The third electron miniband of a CdTe/CdMgTe superlattice with eight layers in 13 nm

At zero in-plane momentum, an electron's envelope u(z) has H = −(d/dz) p (d/dz) + V, with p = (38.1/m) meV nm² for a relative mass m. These model layers repeat without end:

layer | material | d (nm) | V (meV) | m
1 | Cd0.7Mg0.3Te | 0.5 | 360 | 0.12
2 | CdTe | 2.5 | 0 | 0.1
3 | Cd0.7Mg0.3Te | 1 | 360 | 0.12
4 | CdTe | 2 | 0 | 0.1
5 | Cd0.7Mg0.3Te | 1.5 | 360 | 0.12
6 | CdTe | 2.5 | 0 | 0.1
7 | Cd0.7Mg0.3Te | 0.5 | 360 | 0.12
8 | CdTe | 2.5 | 0 | 0.1

Enclose miniband 3 for all Bloch vectors, in meV.

All bounds are rounded outwards (lower ones down, upper ones up). Widths, gaps and percentages come from the printed bounds.

A free (Neumann) cut lets u jump, so it can only lower the levels. A hard (Dirichlet) one forces u = 0, and can only raise them. Neither leaves any dependence on the Bloch vector. Cutting all eight interfaces leaves boxes with levels V + p(jπ/d)², from j = 0 if free and j = 1 if hard. Here p ≈ 317.5, 381.0, 317.5, 381.0, 317.5, 381.0, 317.5, 381.0 and pπ²/d² ≈ 12534, 601.7, 3134, 940.1, 1393, 601.7, 12534, 601.7. Rounded outwards, the free levels start 0, 0, 0, 0 and the hard ones 602, 602, 602, 941.

Cutting through the middles of layers 1, 3, 5 and 7 leaves four wells.

between layers | lowest free levels ≥ | lowest hard levels ≤
1 and 3 | 71.8, 507.2 | 338.0, 1364.8
3 and 5 | 120.0 | 348.9, 1413.7
5 and 7 | 82.1, 488.1 | 301.4, 1213.5
7 and 1 | 55.1, 530.6 | 395.5

Sorted, these put miniband 3 in [82.1, 348.9] and miniband 4 above 120.0, which doesn't separate them.

Each level is certified by a count. A layer's solution with end values u and w gives ⟨H − E⟩ = a(u² + w²) − 2buw, where q = √(|E − V|/p), a = pq cot qd and b = pq/sin qd (hyperbolic if E < V). Adding these forms gives an exact Schur complement, a cyclic matrix in which neighbouring interfaces couple by −b (the last by +b if u is antiperiodic). So the levels below E number Σ ⌊qd/π⌋, over layers with E > V, plus that matrix's negative pivots (Wittrick–Williams).

By Floquet theory the bottom of miniband 3 is the third periodic level. At E = 183.1, with p and q unrounded in the later columns:

layer | E − V | q | qd | a | b
1 | −176.9 | 0.7464 | 0.373 | 664.213 | 620.494
2 | 183.1 | 0.6932 | 1.733 | −43.247 | 267.640
3 | −176.9 | 0.7464 | 0.746 | 374.386 | 289.827
4 | 183.1 | 0.6932 | 1.386 | 49.243 | 268.674
5 | −176.9 | 0.7464 | 1.120 | 293.509 | 173.152
6 | 183.1 | 0.6932 | 1.733 | −43.247 | 267.640
7 | −176.9 | 0.7464 | 0.373 | 664.213 | 620.494
8 | 183.1 | 0.6932 | 1.733 | −43.247 | 267.640

From the interface before layer 1, the diagonal is 620.966, 620.966, 331.139, 423.629, 342.752, 250.262, 620.966, 620.966 and the corner entry −267.640. These rounded entries have pivots 621, 0.94, −75578, 425, 173, 76.8, −312, 1.3, of the same signs as the exact ones, so the count is 0 + 2 = 2 and the bottom is above 183.1.

The top of miniband 3 is the third antiperiodic level. At E = 246.8:

layer | E − V | q | qd | a | b
1 | −113.2 | 0.5971 | 0.299 | 653.755 | 625.664
2 | 246.8 | 0.8048 | 2.012 | −144.852 | 339.135
3 | −113.2 | 0.5971 | 0.597 | 354.366 | 299.390
4 | 246.8 | 0.8048 | 1.610 | −11.930 | 306.876
5 | −113.2 | 0.5971 | 0.896 | 265.454 | 185.808
6 | 246.8 | 0.8048 | 2.012 | −144.852 | 339.135
7 | −113.2 | 0.5971 | 0.299 | 653.755 | 625.664
8 | 246.8 | 0.8048 | 2.012 | −144.852 | 339.135

From the interface before layer 1, the diagonal is 508.903, 508.903, 209.514, 342.436, 253.524, 120.602, 508.903, 508.903 and the corner entry 339.135. These rounded entries have pivots 509, −260, 651, 205, −206, 288, 110, −0.48, of the same signs as the exact ones, so the count is 0 + 3 = 3 and the top is below 246.8.

Bisecting on the same count gives the levels for each choice of cut:

cut at | bottom ≥ | top ≤ | excess over the last row's width | time
every interface | 0 | 602 | 845% | –
every barrier | 82.1 | 348.9 | 319% | 0.3 s
middle of layer 1 only | 178 | 282 | 63% | 57 ms on average
middle of layer 2 only | 156.8 | 254.4 | 53% | –
middle of layer 3 only | 161 | 267 | 66% | –
middle of layer 4 only | 180.8 | 279.5 | 55% | –
middle of layer 5 only | 179.8 | 249.4 | 9.3% | –
middle of layer 6 only | 158 | 272 | 79% | –
middle of layer 7 only | 163.0 | 263.0 | 57% | –
middle of layer 8 only | 179.8 | 250.5 | 11% | –
no cut | 183.12 | 246.80 | – | 47 ms

The free cut in layer 3 loses about 22 at the bottom. Adding γu² just after it and subtracting γu² just before it changes nothing in the uncut crystal, but makes the bound 178.28 at γ = 150, 183.12 at γ = 310 and 179.30 at γ = 620 meV nm. These γ are chosen from the uncut crystal's edge state, as about half, once and twice its p(du/dz)/u ≈ 308 there.

With no cut, the bottom is also at most 183.13 and the top at least 246.79, so the width lies in [63.66, 63.68]. Miniband 2 ends in [154.41, 154.42], so the gap below lies in [28.70, 28.72]. Miniband 4 starts in [282.33, 282.34], so the gap above lies in [35.53, 35.55].